An infinite alternating linear chain of HeH, with a cell of 2.7 bohr

The chain runs along x with period a = 2.7 bohr, and each cell holds He at (0, 0, 0) and H at (1/2, 0, 0), given as (x/a, y, z) with y and z in bohr. The nuclei are clamped point charges, Z = 2 and 1. Electrons, N = 3 per cell, move in all of three-dimensional space with kinetic energy p²/2 and repulsion 1/r (atomic units). Bound the ground-state energy per cell, e, in the limit of long periodic supercells. Then do the same for a second geometry (alternating linear chain), with N = 3. That chain runs along x with period a = 4.2 bohr, and each cell holds He at (0, 0, 0) and H at (1/2, 0, 0), given as (x/a, y, z) with y and z in bohr.

Bounds are rounded outwards (lower ones down, upper ones up). Gaps, percentages and bounds on energy differences come from the printed numbers.

From below. Replace the repulsion by erf(r/s)/r with s = 1.1, which is smaller and has a positive Fourier transform. Its energy then lies above its tangent at any reference charge (Onsager). Neutralize each nucleus by Gaussian clouds ∝ exp(−r²/w²), with the charges He 1.4 (w = 0.45) + 0.6 (w = 2.4); H 0.6 (w = 0.48) + 0.4 (w = 2.6). The electrons become independent, and a cloud of charge q adds q erf(r/√(w² + s²))/r to its nucleus's potential, which makes it short-ranged:

r | 0.3 | 0.7 | 1 | 2 | 3
He | −5.1 | −1.4 | −0.68 | −0.097 | −0.022
H | −2.6 | −0.77 | −0.39 | −0.069 | −0.018

The constants per cell are −N/(s√π) = −1.539 for the electrons' self-energy, −1.556 for the clouds', and 1.286 from the leftover repulsions Σqq′ erfc(d/√(w² + w′² + s²))/d between sites at distance d. They come from these pairs, at unrounded d:

pair | d | number per cell | energy
He–H | 1.350 | 2 | 1.058
He–He | 2.700 | 1 | 0.136
H–H | 2.700 | 1 | 0.052
He–H | 4.050 | 2 | 0.033
He–He | 5.400 | 1 | 0.004
others | – | – | 0.003

Neumann walls can only lower the levels, so cut space at a centred tube of cross-section 8 × 8. Outside it the potential exceeds −0.017, and electrons that find no lower level are placed at that floor. Each screened nucleus's potential is negative from the walls on, so adding its mirror images lowers the potential inside and makes it periodic. Those bands are certified with 4104 cosine and plane waves, where a Schur complement for the others costs 0.12, and on 30 k-points, where concavity in k costs 0.0023. With both allowances they sum to at least −2.459, and the occupied ones, with all but the farthest waves' part of that complement, are:

band | parity | near k = 0 | sampled range | electrons | energy
1 | even in y, even in z | −1.326 | −1.326 to −0.984 | 2 | −2.351
2 | even in y, even in z | −0.012 | −0.200 to 0.131 | 0.54 | −0.078
3 | even in y, odd in z | −0.024 | −0.024 to 0.520 | 0.23 | −0.005
4 | odd in y, even in z | −0.024 | −0.024 to 0.520 | 0.23 | −0.005
The energies total −2.439. Concavity, the farthest waves and rounding take off another 0.020.

From above. Take Bloch orbitals that vanish on the walls (3691 waves, periodic parts frozen around each of 10 k-points). Confining the electric field to the tube can only raise its energy (Thomson), which bounds the electrostatics by an Ewald sum over mirror images. The freezing damps exchange at separation r by no more than a factor 1 − (r/14)², and what lies beyond is negative and dropped.

trial state | kinetic | ions and Hartree ≤ | exchange ≤ | e ≤ | time
unpolarized | 3.681 | −5.233 | −1.285 | −2.83 | 4 s

The lower bound depends on the clouds as follows, each with its own s. The sums list the three constants in the order above, and gaps are relative to the trial state's exchange energy.

clouds | s | constants + bands | e ≥ | gap to −2.83, over 1.285 | time
points (w = 0) | 1.6 | −1.058 − 1.763 + 0.722 − 2.458 | −4.56 | 135% | 14 s
He 2 (w = 0.6); H 1 (w = 2.2) | 1.2 | −1.410 − 1.705 + 1.497 − 2.660 | −4.28 | 113% | 13 s
He 1.4 (w = 0.45) + 0.6 (w = 2.4); H 0.6 (w = 0.48) + 0.4 (w = 2.6) | 1.1 | −1.539 − 1.556 + 1.286 − 2.459 | −4.27 | 112% | 14 s

At fixed clouds, s trades two losses, measured here in the best trial state: the dropped repulsion erfc(r/s)/r, mirror images included, and the energy of the density's fluctuations about its mean.

s | dropped repulsion | fluctuations | constants + bands | e ≥
0.5 | 0.145 | 2.23 | −3.385 − 2.172 + 1.060 − 1.135 | −5.64
0.77 | 0.302 | 1.17 | −2.198 − 1.856 + 1.137 − 1.687 | −4.61
1.1 | 0.531 | 0.652 | −1.539 − 1.556 + 1.286 − 2.459 | −4.27
1.4 | 0.761 | 0.431 | −1.209 − 1.355 + 1.451 − 3.239 | −4.36
1.7 | 1.00 | 0.307 | −0.996 − 1.201 + 1.633 − 4.011 | −4.58

The walls can also be moved in. The spreads are the electrons' uncertified rms y and z.

tube | potential outside ≥ | e ≥ (Neumann) | spread | e ≤ (Dirichlet) | spread
5 × 5 | −0.14 | −4.39 | some at the floor | −2.71 | 0.652, 0.605
6 × 6 | −0.071 | −4.31 | some at the floor | −2.78 | 0.687, 0.625
8 × 8 | −0.017 | −4.27 | 0.997, 0.997 | −2.83 | 0.901, 0.823

So −4.27 ≤ e ≤ −2.83, a gap of 0.480 per electron. Per cell it is 112% of the trial exchange energy and 51% of the upper bound's size. Narrowing the tube to 5 × 5 costs 0.12 below and 0.12 above, and there the proved floor outside, which is not sharp, limits the Fermi level. At s = 1.1 the two losses make up 36.9% and 45.3% of the gap, and the band sum's allowances 8.5%, which leaves 9.3% for the rest.

The second chain. With s = 1.4 and the clouds He 1.2 (w = 0.45) + 0.8 (w = 1.2); H 0.6 (w = 0.74) + 0.4 (w = 2.3), the pair terms include 0.333 from 2 He–H at 2.100, 0.002 from 1 He–He at 4.200 and 0.007 from 1 H–H at 4.200. In a tube of 8 × 8, the floor outside is −0.0048 and the bands fill to −0.0233:

band | parity | near k = 0 | sampled range | electrons | energy
1 | even in y, even in z | −0.934 | −0.934 to −0.885 | 2 | −1.821
2 | even in y, even in z | −0.004 | −0.117 to −0.002 | 1 | −0.084
The energies total −1.905. Concavity, the farthest waves and rounding take off another 0.033.

trial state | kinetic | ions and Hartree ≤ | exchange ≤ | e ≤ | time
unpolarized | 3.242 | −5.117 | −1.238 | −3.11 | 2 s

clouds | s | constants + bands | e ≥ | gap to −3.11, over 1.238 | time
points (w = 0) | 1.6 | −1.058 − 1.763 + 0.121 − 1.712 | −4.42 | 106% | 10 s
He 2 (w = 0.8); H 1 (w = 1.4) | 1.4 | −1.209 − 1.486 + 0.317 − 1.931 | −4.31 | 97% | 10 s
He 1.2 (w = 0.45) + 0.8 (w = 1.2); H 0.6 (w = 0.74) + 0.4 (w = 2.3) | 1.4 | −1.209 − 1.502 + 0.342 − 1.938 | −4.31 | 97% | 10 s

s | dropped repulsion | fluctuations | constants + bands | e ≥
0.63 | 0.170 | 1.61 | −2.687 − 2.167 + 0.216 − 0.640 | −5.28
0.98 | 0.334 | 0.787 | −1.727 − 1.823 + 0.258 − 1.208 | −4.50
1.4 | 0.546 | 0.413 | −1.209 − 1.502 + 0.342 − 1.938 | −4.31
1.8 | 0.752 | 0.255 | −0.940 − 1.273 + 0.450 − 2.632 | −4.40
2.1 | 0.905 | 0.188 | −0.806 − 1.139 + 0.541 − 3.106 | −4.51

tube | potential outside ≥ | e ≥ (Neumann) | spread | e ≤ (Dirichlet) | spread
5 × 5 | −0.068 | −4.38 | 0.732, 0.732 | −3.02 | 0.636, 0.636
6 × 6 | −0.027 | −4.33 | 0.743, 0.743 | −3.08 | 0.685, 0.685
8 × 8 | −0.0048 | −4.31 | 0.743, 0.743 | −3.11 | 0.742, 0.742

So −4.31 ≤ e ≤ −3.11, a gap of 0.400 per electron. Per formula unit, the second energy minus the first lies between −1.48 and 1.16, though the upper bounds alone differ by −0.28.